A sum of squares for two coupled anharmonic coordinates

(a) A particle in two dimensions has H = −∇² + V with V = 9x⁴ + xy/2 + y²/2 (ħ²/2m = 1). E₀ is its lowest energy. Enclose E₀ between a sum of squares and a Gaussian.
(b) As in (a), with V = 9x⁴ + xy + y²/2.
(c) As in (a), with V = 9x⁴ + 2xy + y²/2.

Bounds are rounded outwards (lower ones down, upper ones up). Gaps and percentages come from the rounded numbers as printed.

(a) For any real vector field W, H = ΣAᵢ†Aᵢ + U with Aᵢ = ∂ᵢ + Wᵢ and U = V + div W − |W|². So E₀ ≥ min U.

W = (2x/3, 2y/3) has div W = 4/3 and |W|² = 4x²/9 + 4y²/9, so
  U = 9x⁴ − 4x²/9 + xy/2 + y²/18 + 4/3
    = 9(x² − 11/81)² + 2(x + y/8)² + 7y²/288 + 851/729
and E₀ ≥ 851/729 > 1.16.

W = (2x, y/2) has div W = 5/2 and |W|² = 4x² + y²/4, so
  U = 9x⁴ − 4x² + xy/2 + y²/4 + 5/2
    = 9(x² − 17/72)² + (1/4)(x + y)² + 1151/576
and E₀ ≥ 1151/576 > 1.99.

W = (2x + y/12, x/12 + 2y/3) has div W = 8/3 and |W|² = 577x²/144 + 4xy/9 + 65y²/144, so
  U = 9x⁴ − 577x²/144 + xy/18 + 7y²/144 + 8/3
    = 9(x² − 91/405)² + (3/80)(x + 20y/27)² + 109y²/3888 + 40319/18225
and E₀ ≥ 40319/18225 > 2.21.

Upper bound. Let ψ² be Gaussian with covariance C = [[α, κ], [κ, β]] and mean 0, so that its kinetic energy is tr C⁻¹/4. Here ⟨V⟩ = 27α² + κ/2 + β/2. With α = 1/6, β = 2/3 and κ = 0, E₀ ≤ (3/2 + 3/8) + (3/4 + 1/3) = 71/24 < 2.96.

So 2.21 ≤ E₀ ≤ 2.96, a gap of 26% of the zero-point energy (2.91). Numerically (uncertified) E₀ ≈ 2.908. On the same scale the lower bounds 1.16, 1.99 and 2.21 miss it by 60%, 32% and 24%, and the upper by 1.8%.

(b) W = (x/2, y/2) has div W = 1 and |W|² = x²/4 + y²/4, so
  U = 9x⁴ − x²/4 + xy + y²/4 + 1
    = 9(x² − 5/72)² + (x + y/2)² + 551/576
and E₀ ≥ 551/576 > 0.95.

W = (2x, y/2) has div W = 5/2 and |W|² = 4x² + y²/4, so
  U = 9x⁴ − 4x² + xy + y²/4 + 5/2
    = 9(x² − 5/18)² + (x + y/2)² + 65/36
and E₀ ≥ 65/36 > 1.80.

W = (7x/3 + y/6, x/6 + 2y/3) has div W = 3 and |W|² = 197x²/36 + xy + 17y²/36, so
  U = 9x⁴ − 197x²/36 + y²/36 + 3
    = 9(x² − 25/81)² + x²/12 + y²/36 + 1562/729
and E₀ ≥ 1562/729 > 2.14.

Upper bound. Here ⟨V⟩ = 27α² + κ + β/2. With α = 1/6, β = 2/3 and κ = 0, E₀ ≤ (3/2 + 3/8) + (3/4 + 1/3) = 71/24 < 2.96.

So 2.14 ≤ E₀ ≤ 2.96, a gap of 28% of the zero-point energy (2.90). Numerically (uncertified) E₀ ≈ 2.895. On the same scale the lower bounds 0.95, 1.80 and 2.14 miss it by 67%, 38% and 26%, and the upper by 2.2%.

(c) W = (x/2, y/2) has div W = 1 and |W|² = x²/4 + y²/4, so
  U = 9x⁴ − x²/4 + 2xy + y²/4 + 1
    = 9(x² − 17/72)² + 4(x + y/4)² + 287/576
and E₀ ≥ 287/576 > 0.498.

W = (3x/2, y/4) has div W = 7/4 and |W|² = 9x²/4 + y²/16, so
  U = 9x⁴ − 9x²/4 + 2xy + 7y²/16 + 7/4
    = 9(x² − 19/72)² + (5/2)(x + 2y/5)² + 3y²/80 + 647/576
and E₀ ≥ 647/576 > 1.123.

W = (17x/8 + 3y/8, 3x/8 + 9y/16) has div W = 43/16 and |W|² = 149x²/32 + 129xy/64 + 117y²/256, so
  U = 9x⁴ − 149x²/32 − xy/64 + 11y²/256 + 43/16
    = 9(x² − 17/64)² + (1/8)(x − y/16)² + 87y²/2048 + 8407/4096
and E₀ ≥ 8407/4096 > 2.052.

Upper bound. Here ⟨V⟩ = 27α² + 2κ + β/2. With α = 1/6, β = 2/3 and κ = −1/15, E₀ ≤ (25/16 + 25/64) + (3/4 − 2/15 + 1/3) = 929/320 < 2.904.

So 2.052 ≤ E₀ ≤ 2.904, a gap of 29% of the zero-point energy (2.95). Numerically (uncertified) E₀ ≈ 2.8390. On the same scale the lower bounds 0.498, 1.123 and 2.052 miss it by 79%, 58% and 27%, and the upper by 2.2%.